The scattering parameter of the tail 1/r⁸ + 1/r¹² outside a hard core in two dimensions, |m| = 1, bounded by its Born series

In the continuum in two dimensions, H = −∇² + g v(r) (ħ = 1, mass ½), with v(r) = 1/r⁸ + 1/r¹² outside a hard core at r = 1, where the wavefunction vanishes. At zero energy and |m| = 1 the radial function R approaches r − a/r. How tightly do N Born terms confine a at g = −50 and g = 600, and what changes with |m| = 2?

Bounds are rounded outwards (lower ones down, upper ones up), as is the limit on the eigenvalues x, but coefficients in formulas go to the nearest. Percentages, except shares of μ, come from the printed numbers.

Expand r R = Σ(−g)ⁿfₙ from the free solution f₀ = r² − 1. Later orders are bounded and solve −fₙ₊₁″ + fₙ₊₁′/r = v fₙ with fₙ₊₁(1) = 0. Then a = 1 + m₀g − m₁g² + m₂g³ − …, with mₙ = fₙ₊₁(∞).

v f₀ = 1/r⁶ − 1/r⁸ + 1/r¹⁰ − 1/r¹²
f₁ = 1/40 − 1/(24r⁴) + 1/(48r⁶) − 1/(80r⁸) + 1/(120r¹⁰)
m₀ = 1/40 = 0.025
v f₁ = 1/(40r⁸) − 1/(60r¹²) + 1/(48r¹⁴) − 13/(240r¹⁶) + 7/(240r¹⁸) − 1/(80r²⁰) + 1/(120r²²)
f₂ = 1163/3326400 − 1/(1920r⁶) + 1/(7200r¹⁰) − 1/(8064r¹²) + 13/(53760r¹⁴) − 7/(69120r¹⁶) + 1/(28800r¹⁸) − 1/(52800r²⁰)
m₁ = 1163/3326400 ≈ 0.0003496272
m₂ ≈ 6.164818×10⁻⁶, m₃ ≈ 1.124241×10⁻⁷, m₄ ≈ 2.064007×10⁻⁹, m₅ ≈ 3.794909×10⁻¹¹, m₆ ≈ 6.979699×10⁻¹³

These are moments of a positive measure μ on the eigenvalues x of the Birman–Schwinger kernel K = √v (−∇²)⁻¹ √v, and a − 1 = ∫ g dμ/(1 + gx). Here Tr K = 7/240 ≈ 0.029167 and Tr K² = 241/665280 ≈ 0.00036225, which exceeds each x², so 0 < x < 1/52. For g > −52, Jensen's inequality for dμ shows that 1 + (g/40)/(1 + 1163g/83160) is below a for repulsion and above it for attraction. For x dμ it gives a ≤ 1 + g/40 − (1163g²/3326400)/(1 + 0.0176325g). For (1 − 52x)dμ, whose mean is (m₁ − 52m₂)/(m₀ − 52m₁) = 23197/5444160, it gives a ≥ 1 + 0.00876040g/(1 + 23197g/5444160) + 0.0162396g/(1 + g/52). With m₀m₂ − m₁² ≈ 3.1881×10⁻⁸, m₀m₃ − m₁m₂ ≈ 6.5521×10⁻¹⁰ and m₁m₃ − m₂² ≈ 1.3016×10⁻¹², the two-point Gauss rule sharpens the first formula to 1 + (g/40 + 0.000164166g²)/(1 + 0.0205517g + 0.0000408251g²). Decimals are shown rounded, while these formulas, the Born sums and the bounds use unrounded ones. The tables use such rules for N moments, fixing nodes at the ends of the range as needed (Radau, Lobatto), and gaps are relative to a − 1 as found by direct integration.

At g = −50 the sector has no bound state, since 50 < 52:
N | Born sum | lower | upper | gap
1 | −0.2500 | −31.5 | −0.2 | 269%
2 | −1.124 | −23.0 | −3.1 | 171%
3 | −1.895 | −20.7 | −7.6 | 113%
4 | −2.597 | −19.0 | −10.27 | 75%
5 | −3.242 | −14.7 | −10.601 | 35%
6 | −3.835 | −11.15 | −10.6252 | 4.5%
7 | −4.381 | −10.650 | −10.626218 | 0.20%
Direct integration (uncertified) gives −10.626255, so the four-term sum misses by 69% and the Gauss rule by 3.1%.

At g = 600 the series diverges, its radius being below m₀/m₁ ≈ 71.50:
N | Born sum | lower | upper | gap
1 | 16.00 | 2.19 | 16.0 | 474%
2 | −109.9 | 2.59 | 5.97 | 116%
3 | 1222 | 3.25 | 5.14 | 65%
4 | −13350 | 3.64 | 4.70 | 36%
5 | 147100 | 3.68 | 4.03 | 12%
6 | −1623000 | 3.890 | 4.008 | 4.0%
7 | 1.792×10⁷ | 3.893 | 3.9200 | 0.93%
Direct integration (uncertified) gives 3.9139, so the upper bound has 74% of the slack at N = 4.

With |m| = 2, R approaches r² − a/r², r²R = Σ(−g)ⁿfₙ, f₀ = r⁴ − 1 and −fₙ₊₁″ + 3fₙ₊₁′/r = v fₙ with fₙ₊₁(1) = 0:
v f₀ = 1/r⁴ − 1/r¹²
f₁ = 8/105 − 1/(12r²) + 1/(140r¹⁰)
m₀ = 8/105 ≈ 0.07619048
v f₁ = 8/(105r⁸) − 1/(12r¹⁰) + 8/(105r¹²) − 1/(12r¹⁴) + 1/(140r¹⁸) + 1/(140r²²)
f₂ = 31/56448 − 2/(1575r⁶) + 1/(1152r⁸) − 2/(3675r¹⁰) + 1/(2304r¹²) − 1/(44800r¹⁶) − 1/(67200r²⁰)
m₁ = 31/56448 ≈ 0.0005491780
m₂ ≈ 7.049425×10⁻⁶, m₃ ≈ 9.694536×10⁻⁸
Now Tr K = 1/42 ≈ 0.023810 and Tr K² = 101/470400 ≈ 0.00021471, so 0 < x < 1/68. For g > −68, 1 + 0.0442549g/(1 + 0.00179726g) + 0.0319355g/(1 + g/68) ≤ a ≤ 1 + 8g/105 − (31g²/56448)/(1 + 0.0128363g). At g = −50 that is −7.47 ≤ a ≤ −6.64, around the integrated −7.081, a gap of 10% instead of 113%. The Gauss rule 1 + (8g/105 + 0.000587981g²)/(1 + 0.0149252g + 0.0000150566g²) gives a ≤ −7.029. Numerically, the largest x is 1/71.35 instead of 1/54.37, and its share of μ 46% instead of 72%.